Temple and Schur bounds for Mn₅ as a square pyramid

All 5 sites are Mn²⁺ (s = 5/2). H = Σ J Sᵢ·Sⱼ over 8 bonds (model values, cm⁻¹):
J = 6 on 1–5, 3–5
J = 5 on 2–3, 3–4
J = 4 on 1–2, 1–4, 2–5, 4–5
Bound E(S), the lowest energy of total spin S, and find the ground state's spin.

Bounds are rounded outwards (lower ones down, upper ones up), and the squared elements w and the terms of Schur's sum are rounded up. Errors and differences come from the printed numbers.

With S(…) summing spins, H is H₀ = 6 S(1,3)·S₅ + 4 S(1,3,5)·S(2,4) plus V = S₂·S₃ + S₃·S₄. If S(1,3), S(1,3,5) and S(2,4) have spins a, b and c, H₀ has Kambe's levels ε = −3 a(a+1) + b(b+1) − 2 c(c+1) + 2 S(S+1) − 26.25. Piece by piece,
  S₃·S(2,4) ≥ −(5/2)×(5 + 1) = −15
So V ≥ −15.

By Weyl, a sector's nth level is at least its nth ε − 15; ρ is this bound for n = 2. Its first Kambe state has ⟨H⟩ = η ≥ E, where each bond of V adds J × projection factors × the dot product of the groups it joins. V's squared elements w to other states follow from 6j symbols, and only nonzero ones are listed. Temple gives E ≥ η − Σw/(ρ − η) if η < ρ. The Schur complement gives E ≥ L if L < ρ and Σ w/(ε − 15 − L) ≤ η − L.

S = 3/2, 84 multiplets: (a, b, c) = (5, 7/2, 5) at ε = −153, (5, 9/2, 5) at −144, (5, 5/2, 4) at −140, (5, 7/2, 4) at −133, …
  η = −153 + 1×(1/2)×(37/63)×(−21) + 1×(37/63)×(1/2)×(−21) = −496/3, between −165.33334 and −165.33333, and ρ = −159.
  To (5, 9/2, 5) at −144: w = (1 + 1)²×91/180 < 2.0223
  To (4, 7/2, 5) at −123: w = (1 + 1)²×16/9 < 7.1112
  To (4, 9/2, 5) at −114: w = (1 + 1)²×1/180 < 0.022223
  Temple: E ≥ −165.33334 − 9.155723/6.33333 ≥ −166.779.
  Schur: L = −165.883 works, as 2.0223/6.883 + 7.1112/27.883 + 0.022223/36.883 ≤ 0.29382 + 0.25504 + 0.00061 = 0.54947 ≤ 0.54966.

S = 5/2, 111 multiplets: (a, b, c) = (5, 5/2, 5) at ε = −150, (5, 7/2, 5) at −143, (5, 9/2, 5) at −134, (5, 5/2, 4) at −130, …
  η = −150 + 1×(1/2)×(6/7)×(−15) + 1×(6/7)×(1/2)×(−15) = −1140/7, between −162.8572 and −162.8571, and ρ = −158.
  To (5, 7/2, 5) at −143: w = (1 + 1)²×675/784 < 3.444
  To (4, 5/2, 5) at −120: w = (1 + 1)²×275/196 < 5.613
  To (4, 7/2, 5) at −113: w = (1 + 1)²×25/2352 < 0.04252
  Temple: E ≥ −162.8572 − 9.09952/4.8571 ≥ −164.731.
  Schur: L = −163.663 works, as 3.444/5.663 + 5.613/28.663 + 0.04252/35.663 ≤ 0.6082 + 0.1959 + 0.0012 = 0.8053 ≤ 0.8058.

S = 1/2, 45 multiplets: (a, b, c) = (5, 9/2, 5) at ε = −150, (5, 7/2, 4) at −139, (5, 11/2, 5) at −139, (5, 5/2, 3) at −130, …
  η = −150 + 1×(1/2)×(46/99)×(−27) + 1×(46/99)×(1/2)×(−27) = −1788/11, between −162.5455 and −162.5454, and ρ = −154.
  To (5, 11/2, 5) at −139: w = (1 + 1)²×63/484 < 0.5207
  To (4, 9/2, 5) at −120: w = (1 + 1)²×819/484 < 6.769
  To (4, 11/2, 5) at −109: w = (1 + 1)²×1/968 < 0.004133
  Temple: E ≥ −162.5455 − 7.293833/8.5454 ≥ −163.400.
  Schur: L = −162.848 works, as 0.5207/8.848 + 6.769/27.848 + 0.004133/38.848 ≤ 0.0589 + 0.2431 + 0.0002 = 0.3022 ≤ 0.3025.

Diagonalization certifies −165.72968 ≤ E(3/2) ≤ −165.72967. Errors from that upper end, relative to η − E ≈ −165.33333 + 165.72967 = 0.39634, with Schur and Ritz keeping the lowest Kambe states exactly:
  Weyl: ≥ −168 (573%)
  Temple: ≥ −166.779 (265%)
  1 state: ≥ −165.883 (39%), ≤ −165.33333 (100%)
  2 to 3 states: ≥ −165.766 (9.2%), ≤ −165.541 (48%)
  5 states: ≥ −165.765 (8.9%), ≤ −165.544 (47%)
  9 states: ≥ −165.7313 (0.41%), ≤ −165.7207 (2.3%)
  16 states: ≥ −165.72991 (0.061%), ≤ −165.7282 (0.37%)
Second-order perturbation theory, −165.33333 − 2.0223/9 − 7.1112/30 − 0.022223/39 ≈ −165.796, is too low by 17% of η − E.

For other spins Weyl gives E(7/2) ≥ −151 from (5, 5/2, 5), E(9/2) ≥ −133 from (5, 5/2, 5), E(11/2) ≥ −111 from (5, 5/2, 5), and no less for the rest. So S = 3/2 is lowest, by between −163.663 + 165.72967 = 2.06667 and −162.8571 + 165.72968 = 2.87258 cm⁻¹.